Using the spin of an open shell in a 2-RDM bound: 5 electrons in 6 orbitals of the radical cation of cyclobutadiene with its C1–C4 bond stretched to 1.90 Å

C₄H₄⁺, the radical cation of cyclobutadiene (SMILES C1=CC=C1, with its heavy atoms numbered from the left), with its C1–C4 bond stretched from 1.50 to 1.90 Å. Bond lengths in Å: C1–C2, C3–C4 1.34; C2–C3 1.48. We keep 5 electrons in 6 localized ROHF/6-31G orbitals of the doublet, and freeze the other 22. Filled in the mean field: 1 = σ(C1–C4), 2 = p(C1) + p(C2) + p(C3) + p(C4). Half filled: 3 = p(C1) + p(C2) − p(C3) − p(C4). Empty: 4 = π*(C1–C2), 5 = π*(C3–C4), 6 = σ*(C1–C4).

H = Σ h_pq E_pq + ½ Σ (pq|rs)(E_pq E_rs − δ_qr E_ps), where E_pq = a_p†a_q + b_p†b_q, and a and b annihilate up and down electrons. Our bounds are for this finite model, defined by these rounded integrals, with h_pq = h_qp, (pq|rs) = (qp|rs) = (rs|pq) and all others zero. Repulsion integrals under 15 were replaced by their mean field. All energies are in millihartree.
h11 = −2284, h22 = −2035, h33 = −1897, h44 = −1689, h55 = −1689, h66 = −1889, h13 = 76, h14 = −24, h15 = −24, h24 = −70, h25 = 70, h26 = 17, h34 = −69, h35 = −69, h45 = 84, h46 = 22, h56 = −22
(11|11) = 509, (11|22) = 344, (11|33) = 371, (11|44) = 358, (11|55) = 358, (11|66) = 506, (22|22) = 364, (22|33) = 347, (22|44) = 365, (22|55) = 365, (22|66) = 345, (33|33) = 360, (33|44) = 358, (33|55) = 358, (33|66) = 388, (44|44) = 498, (44|55) = 263, (44|66) = 367, (55|55) = 498, (55|66) = 367, (66|66) = 545
(12|12) = 28, (13|13) = 21, (14|14) = 24, (15|15) = 24, (16|16) = 138, (23|23) = 84, (24|24) = 73, (25|25) = 73, (34|34) = 65, (35|35) = 65, (36|36) = 35
(11|13) = −40, (11|14) = 24, (11|15) = 24, (11|24) = 47, (11|25) = −47, (11|34) = 38, (11|35) = 38, (22|24) = −15, (22|25) = 15, (44|12) = 40, (44|16) = 81, (44|23) = 95, (44|24) = −25, (44|35) = −25, (44|36) = −32, (55|12) = −40, (55|16) = −81, (55|23) = −95, (55|25) = 25, (55|34) = −25, (55|36) = 32, (66|13) = −44, (66|14) = 24, (66|15) = 24, (66|24) = 56, (66|25) = −56, (66|34) = 50, (66|35) = 50, (66|45) = −16
(12|16) = 32, (12|23) = 32, (14|16) = 20, (14|24) = 27, (14|34) = 23, (15|16) = −20, (15|25) = −27, (15|35) = 23, (16|23) = 68, (16|24) = 20, (16|25) = 20, (16|34) = 41, (16|35) = −41, (16|36) = −51, (23|34) = 19, (23|35) = −19, (23|36) = −31, (24|34) = 62, (25|35) = −62, (34|36) = −20, (35|36) = 20

How cheaply can we narrow the window on the energy E of the lowest doublet, and how much comes from its spin alone? The variational 2-RDM (two-electron reduced density matrix) lower bound, or bootstrap, is a semidefinite program. Its unknowns are the one- and two-body moments (expectation values), and it minimizes ⟨H⟩ under conditions that the true state meets. The moments that it finds, the minimizer, need not be those of any state. They can be taken real, and averaged over spin rotations. For an open shell, averaging over rotations makes the program smaller but the bound weaker. We start with the sum rules ⟨N⟩ = 5, ⟨E_pq N⟩ = 5⟨E_pq⟩ and ⟨S²⟩ = ¾, and with ⟨O†O⟩ ≥ 0 for every O that removes two electrons (the P condition), adds two (Q) or moves one (G). Our plan from the start is to take the state with Sz = S in place of the average over rotations. In the first step we compare that with some cheap conditions, and then we set a target for the gap. At each later step we try further conditions, going on to larger ones, up to a limit, if none gains much. We shortlist them by their results, and from that list keep the cheapest that meets the target, or else the cheapest that gains at least three quarters as much as the best.

For orbital 1, say, α1 = a1†a1, β1 = b1†b1, α1′ = 1 − α1, n1 = E11, m1 = 2 − n1, q1 = n1 − 1, S1 is its spin, and s1 projects on single occupation. A configuration lists the number of electrons in each orbital. The upper bound comes from a trial state, here the lowest doublet eigenvector, at −7086.21. Its main configurations, with their weights rounded down, are 221000 91.2%, 021002 1.5%, 112001 0.96%, 210200 0.82%, 210020 0.82%, 201200 0.81%. Numbers are computed in floating point unless they are called proved. Proved bounds are rounded outwards. Unproved energies and gains can be off by 1 in their last digit, as we round them so that they add up. Working uses the printed numbers, an expectation value given without working uses the unrounded moments, and a 0 may be a small number rounded.

Step 1. P, Q and G give −7105.16, which leaves a gap of 18.95. We show a few of the moments, rounded, in units of 10⁻³. We mostly pick ones that differ a lot from the trial state's, or that a test below depends on.
moment | meaning | trial state | minimizer
q3 | excess electrons in orbital 3 | −15 | −58
m1m2 | holes in σ(C1–C4) times holes in orbital 2 | 20 | 87
m2n4 | holes in orbital 2 times electrons in π*(C1–C2) | 61 | 107
m2n5 | holes in orbital 2 times electrons in π*(C3–C4) | 61 | 107
S3·S4 | spin correlation of orbital 3 and π*(C1–C2) | −1 | 8
S3·S5 | spin correlation of orbital 3 and π*(C3–C4) | −1 | 8
E61E32 | electrons from σ(C1–C4) to σ*(C1–C4) and from orbital 2 to orbital 3 | −134 | −168
Against the trial state, the minimizer changes the terms of H that move no electrons by +29.0. Among the others, it saves most on moving two electrons from σ(C1–C4) and orbital 2 to orbital 3 and σ*(C1–C4) (−4.6), then a pair from σ(C1–C4) to σ*(C1–C4) (−4.5), then a pair from orbital 2 to orbital 3 (−4.5).

In this step we search separately for inequalities that involve the total spin, and reserve up to two numbered tests for them, even if other kinds of test promise more. To find the other numbered tests, we scan thousands of simple inequalities and equations at the minimizer, and pick a few that it breaks, favouring short ones with a large estimated gain.

(1) While orbital 3 holds one electron, the other orbitals have spin 0 or 1, to make ½ in all. Then S3·S = ½(S² + S3² − (S − S3)²) is ¾ or −¼. So S3·S ≤ ¾ s3.
⟨S3·S⟩ = ⟨¾ s3 + S1·S3 + S2·S3 + S3·S4 + S3·S5 + S3·S6⟩ = ¾(929) + 5 + (−7) + 8 + 8 + 8 ≈ 719
⟨¾ s3 − S3·S⟩ = ¾(929) − 719 = −22.25, which is impossible. The trial state gives 5.9. Mixing in 22.25/28.15 ≈ 79% of the trial state would repair it, so alone it can close at most that much of the gap.

(2) Let T = S2 + S3, the spin of orbitals 2 and 3, and R = S − T. They must couple to spin ½, so T·S = ½(S² + T² − R²) is 0 if T² = 0, and otherwise has these ranges: T² = ¾, −¼ to ¾; T² = 2, −½ to 1. So T² − T·S ≥ 0.
⟨T·R⟩ = ⟨S1·S2 + S2·S4 + S2·S5 + S2·S6 + S1·S3 + S3·S4 + S3·S5 + S3·S6⟩ = −2 + (−1) + (−1) + 1 + 5 + 8 + 8 + 8 = 26
With T·S = T² + T·R, ⟨T² − T·S⟩ = ⟨−T·R⟩ = −26, which is impossible. The trial state gives 4.

(3) X = α4 + α5 − α2′ takes integer values, so X(X − 1) ≥ 0.
⟨½X(X − 1)⟩ = ⟨α2′ − α2′α4 − α2′α5 + α4α5⟩ = 44 − 27 − 27 + 3 = −7, which is impossible. The trial state gives 7.7.

Erdahl's T1 condition is ⟨O†O + OO†⟩ ≥ 0 for any sum O of products of three annihilators. The three-body terms cancel. T2 is like T1, but for products of a creator followed by two annihilators. T2′ extends T2 by letting each of its two squares add its own single annihilators, on any of the same orbitals, to O. Three sets in braces give the orbitals for each of O's three factors. We can ask that a few orbitals have a positive reduced density matrix, with only the electron numbers and spins that the other orbitals can complete. Its higher moments are new unknowns, shared with any other condition on those orbitals.
A condition's cost is its number of Lagrange multipliers: one for an equation or inequality, and r(r + 1)/2 for each spin block with r rows, which makes 2034 for P, Q and G. Its least eigenvalue is that of its matrix at the current minimizer, in the moments' units, with a row for each distinct product of operators. Its gain is the rise in the bound when we add it and solve again. A density matrix has a row for each allowed state. Higher moments are chosen to make the least eigenvalue as large as possible, even where kept conditions share them.
Instead of averaging over rotations, we can take the member |ψ⟩ of the multiplet with Sz = S. Its up and down moments are then separate unknowns, the sum rules say that N↑ − 3, N↓ − 2 and S₊ = Σ a_p†b_p annihilate it, and each block has one change in Sz instead of one spin.
To search for good orbitals for a type of condition, we estimate the gains of many choices, solve with up to three of the most promising, and list the best. Other candidates may just take the orbitals of a numbered test. In all we solve with 16 conditions, and list 10.
condition | cost | least eigenvalue | gain
(1) alone | 1 | – | 0.78
(2) alone | 1 | – | 1.34
(1) for every choice of orbitals | 6 | – | 0.85
(2) for every choice of orbitals | 15 | – | 1.96
(3) for every choice of orbitals | 20 | – | 0.66
density matrix of {2,3,5} | 104 | −0.98 | 1.32
T1 on {4,6}{1,2,3,4}{1,2,3,5} | 1039 | −15 | 4.77
T2 on {1,2,4}†{2,3,4}{2,4,6} | 1074 | −11 | 1.28
T2′ on {1,2}†{1,2,6}{4,5,6} | 1126 | −11 | 1.15
P, Q and G for Sz = S | 5772 | – | 11.29
Taking Sz = S gains most in this table, but we put a low cap on the others' cost. Adding all of T1 instead would gain 9.20 at a cost of 2695. As planned, we take Sz = S from now on, and the gap falls to 7.66. We set a target of 1.

Step 2. The unit is now 10⁻⁴.
moment | meaning | trial state | minimizer
m1m2 | holes in σ(C1–C4) times holes in orbital 2 | 198 | 582
m2n4 | holes in orbital 2 times electrons in π*(C1–C2) | 606 | 837
α1 − β1 | spin density of σ(C1–C4) | 84 | 156
α3 − β3 | spin density of orbital 3 | 9506 | 9226
E61² | a pair from σ(C1–C4) to σ*(C1–C4) | −2463 | −2664

The negative eigenvalues of the whole T1 matrix, over spin orbitals, add up to −2264 in those units, with most weight on products of the orbitals 136 (7%), 234 (6%), 235 (6%) and 146 (5%). Those of T2 add up to −11665, led by 2†16 (3%), 6†16 (2%), 4†14 (2%) and 5†15 (2%).

(4) In a doublet, the spins of σ(C1–C4) and orbital 3 are correlated equally along every axis, since S1·S3 − 3 S1z S3z has spin 2, which can't couple ½ to ½.
⟨S1·S3 − 3 S1z S3z⟩ = ⟨½ α1′α3 − ½ β1′α3 − ½ α1′β3 − a1†b3†b1a3 + ½ β1′β3⟩ = ½(230) − ½(301) − ½(131) − 34 + ½(147) = −61.5, which is impossible.

(5) This tests the amplitude for moving an electron from π*(C1–C2) to π*(C3–C4) with the T1 operators u = a2a3a4, v = a2a3a5 and w = a1a4a5, writing (u,v) for ⟨u†v + vu†⟩.
(u,u) = ⟨α2α3α4 + α2′α3′α4′⟩ = ⟨α2′ − α2′α3 − α2′α4 + α3α4⟩ = 278 − 220 − 172 + 124 = 10
(v,v) = ⟨α2α3α5 + α2′α3′α5′⟩ = ⟨α2′ − α2′α3 − α2′α5 + α3α5⟩ = 278 − 220 − 172 + 124 = 10
(w,w) = ⟨α1α4α5 + α1′α4′α5′⟩ = ⟨α1′ − α1′α4 − α1′α5 + α4α5⟩ = 357 − 116 − 116 + 72 = 197
(u,v) = ⟨−a5†a4α2′ + a5†a4α3⟩ = −(−39) + (−78) = −39
(u,w) = ⟨−a1†a5†a3a2⟩ = 51
(v,w) = ⟨a1†a4†a3a2⟩ = 51
For O = 3u + 3v − w, (O,O) = 9(10) + 9(10) + 197 + 18(−39) − 6(51) − 6(51) = −937, which is impossible. The trial state gives 397.

Braces limit O to some orbitals. Spin-resolved P, Q and G count only the part of O|ψ⟩ whose spin equals its Sz = M ≥ 0. With O′ = [S₊, O] and O″ = [S₊, O′], its squared norm is ⟨O†O⟩ − ⟨O′†O′⟩/(2M + 2) + ⟨O″†O″⟩/(2(2M + 2)(2M + 3)). The quadrupole sum rules say that all two-body operators of spin 2 have zero expectation in a doublet.
We solve with 27 conditions, and list 12. From a long list like this one we also drop some at random, but never the best of all.
condition | cost | least eigenvalue | gain
(5) with any coefficients | 6 | −50 | 0.12
T1 on {2,4,5} | 92 | −41 | 0.12
quadrupole sum rules | 120 | – | 0.39
T2 on {2,4}†{1}{4,6} | 176 | −25 | 0.02
T1 on {1,2}{3,4}{4,5} | 462 | −53 | 0.21
spin-resolved Q | 786 | −18 | 0.07
spin-resolved P | 786 | −25 | 0.18
density matrices of {1,2,6}, {1,3,6}, {1,4,5} and {4,5,6} | 872 | – | 1.01
T2 on {4,5,6} | 1422 | −72 | 0.13
T1 on {1,2,3,4,5} | 2660 | −78 | 1.69
spin-resolved G | 3294 | −42 | 0.84
T2′ on {2,4,5}†{1,5,6}{4,5,6} | 5312 | −74 | 0.61
We keep T1 on {1,2,3,4,5}, and the gap falls to 5.97.

Step 3.
moment | meaning | trial state | minimizer
m1m2 | holes in σ(C1–C4) times holes in orbital 2 | 198 | 492
m2n4 | holes in orbital 2 times electrons in π*(C1–C2) | 606 | 737
α1 − β1 | spin density of σ(C1–C4) | 84 | 147
α3 − β3 | spin density of orbital 3 | 9506 | 9314
E61² | a pair from σ(C1–C4) to σ*(C1–C4) | −2463 | −2631

The negative eigenvalues of T1 add up to −1356, led by 136 (9%), 126 (6%), 245 (5%) and 146 (5%). Those of T2 add up to −7579, led by 6†16 (3%), 2†16 (3%), 4†14 (2%) and 5†15 (2%).

(6) X = β3 + α4 + α5 − β2′ takes integer values, so X(X − 1) ≥ 0.
⟨½X(X − 1)⟩ = ⟨β2′ − β2′β3 − β2′α4 − β2′α5 + β3α4 + β3α5 + α4α5⟩ = 584 − 211 − 249 − 249 + 38 + 38 + 16 = −33, which is impossible. The trial state gives 8. So alone it can close at most 33/41 ≈ 80% of the gap.

(7) In a doublet, the spins of σ(C1–C4) and orbital 2 are correlated equally along every axis, since 3 S1z S2z − S1·S2 has spin 2, which can't couple ½ to ½.
⟨3 S1z S2z − S1·S2⟩ = ⟨½ α1′α2′ − ½ β1′α2′ − ½ α1′β2′ + a1†b2†b1a2 + ½ β1′β2′⟩ = ½(55) − ½(98) − ½(197) + 9 + ½(143) = −39.5, which is impossible.

We solve with 15 conditions, and list 12.
condition | cost | least eigenvalue | gain
(6) alone | 1 | – | 0.06
quadrupole sum rules | 120 | – | 0.36
spin-resolved P | 786 | −19 | 0.16
spin-resolved Q | 786 | −11 | 0.02
density matrices of {1,2,6}, {1,3,6}, {1,4,5} and {4,5,6} | 872 | – | 0.68
T2 on {4,5,6} | 1422 | −44 | 0.15
T2 on {4,5}†{1,3}{2,5,6} | 1488 | −38 | 0.19
T1 on {1,2,3,5,6} | 2660 | −50 | 0.83
spin-resolved G | 3294 | −24 | 0.48
all of T1 | 8610 | −87 | 2.79
T2′ on {1,3,5,6} | 9912 | −52 | 0.34
T2′ on {1,2,3,4,6}†{1,4,6}{1,2,4,6} | 14270 | −73 | 0.74
We keep all of T1, and the gap falls to 3.18.

Step 4.
moment | meaning | trial state | minimizer
m1 | holes in σ(C1–C4) | 655 | 767
s3 | orbital 3 singly occupied | 9585 | 9478
α1 − β1 | spin density of σ(C1–C4) | 84 | 122
α3 − β3 | spin density of orbital 3 | 9506 | 9381
E61² | a pair from σ(C1–C4) to σ*(C1–C4) | −2463 | −2590
Against the trial state, the minimizer changes the terms of H that move no electrons by +8.4. Among the others, it saves most on moving a pair from σ(C1–C4) to σ*(C1–C4) (−1.8), then two electrons from σ(C1–C4) and orbital 2 to orbital 3 and σ*(C1–C4) (−1.7), then two electrons from σ(C1–C4) and orbital 3 to σ*(C1–C4) (−0.8).

The negative eigenvalues of T2 add up to −1131, led by 6†16 (5%), 4†24 (3%), 5†25 (3%) and 2†16 (2%).

(8) In a doublet, the spins of orbitals 2 and 3 are correlated equally along every axis, since 3 S2z S3z − S2·S3 has spin 2, which can't couple ½ to ½.
⟨3 S2z S3z − S2·S3⟩ = ⟨−½ α2′α3 + ½ β2′α3 + ½ α2′β3 + a2†b3†b2a3 − ½ β2′β3⟩ = −½(226) + ½(305) + ½(10) + 38 − ½(181) = −8, which is impossible.

We solve with 13 conditions, and list 12.
condition | cost | least eigenvalue | gain
quadrupole sum rules | 120 | – | 0.15
spin-resolved Q | 786 | 4.5 | 0.00
spin-resolved P | 786 | −8.4 | 0.11
T2 on {1,2,3} | 1422 | 37 | 0.00
spin-resolved G | 3294 | −6.2 | 0.13
T2′ on {1,2,3,6} | 9912 | −19 | 0.06
T2 on {2,3,4,5,6}†{4,6}{1,2,3,6} | 13470 | −5.6 | 0.02
T2′ on {1,2,3,5,6}†{3,5,6}{1,3,5,6} | 14270 | −18 | 0.05
T2 on {1,2,3,5,6} | 33350 | −29 | 0.31
T2′ on {1,3,4,5,6}†{2,3,4,6}{1,2,3,4,6} | 35856 | −28 | 0.51
T2′ on {1,2,3,5,6} | 36960 | −39 | 0.50
T2′ on {1,3,4,5,6}†{1,2,3,4,5,6}{1,2,3,4,5,6} | 77256 | −46 | 1.99
We keep T2′ on {1,3,4,5,6}†{1,2,3,4,5,6}{1,2,3,4,5,6}, and the gap falls to 1.19.

We stop here, as the conditions have grown too costly.

The bound falls short of the target. All three spin-resolved conditions and the quadrupole sum rules, in place of our additions, would leave 6.12. Leaving out each addition in turn would lose 0.00, 0.10 and 1.99. For comparison, P, Q and G for Sz = S would leave 3.18 with all of T1 at a cost of 8610, or 0.60 with all of T2′ at a cost of 109632.

For the conditions that we kept, the Lagrange multipliers write H as a constant plus terms with nonnegative expectation values (a sum-of-squares certificate, too long to print). Rounding them and the trial state, checking in exact arithmetic and rounding the result outwards proves −7087.40 ≤ E ≤ −7086.20.
Evaluating the certificate in the trial state shows where the remaining gap is, rounded so as to add up: 0.03 in P, 0.50 in G, 0.12 in all of T1 and 0.54 in T2′ on {1,3,4,5,6}†{1,2,3,4,5,6}{1,2,3,4,5,6}. The other conditions have under 0.01 each.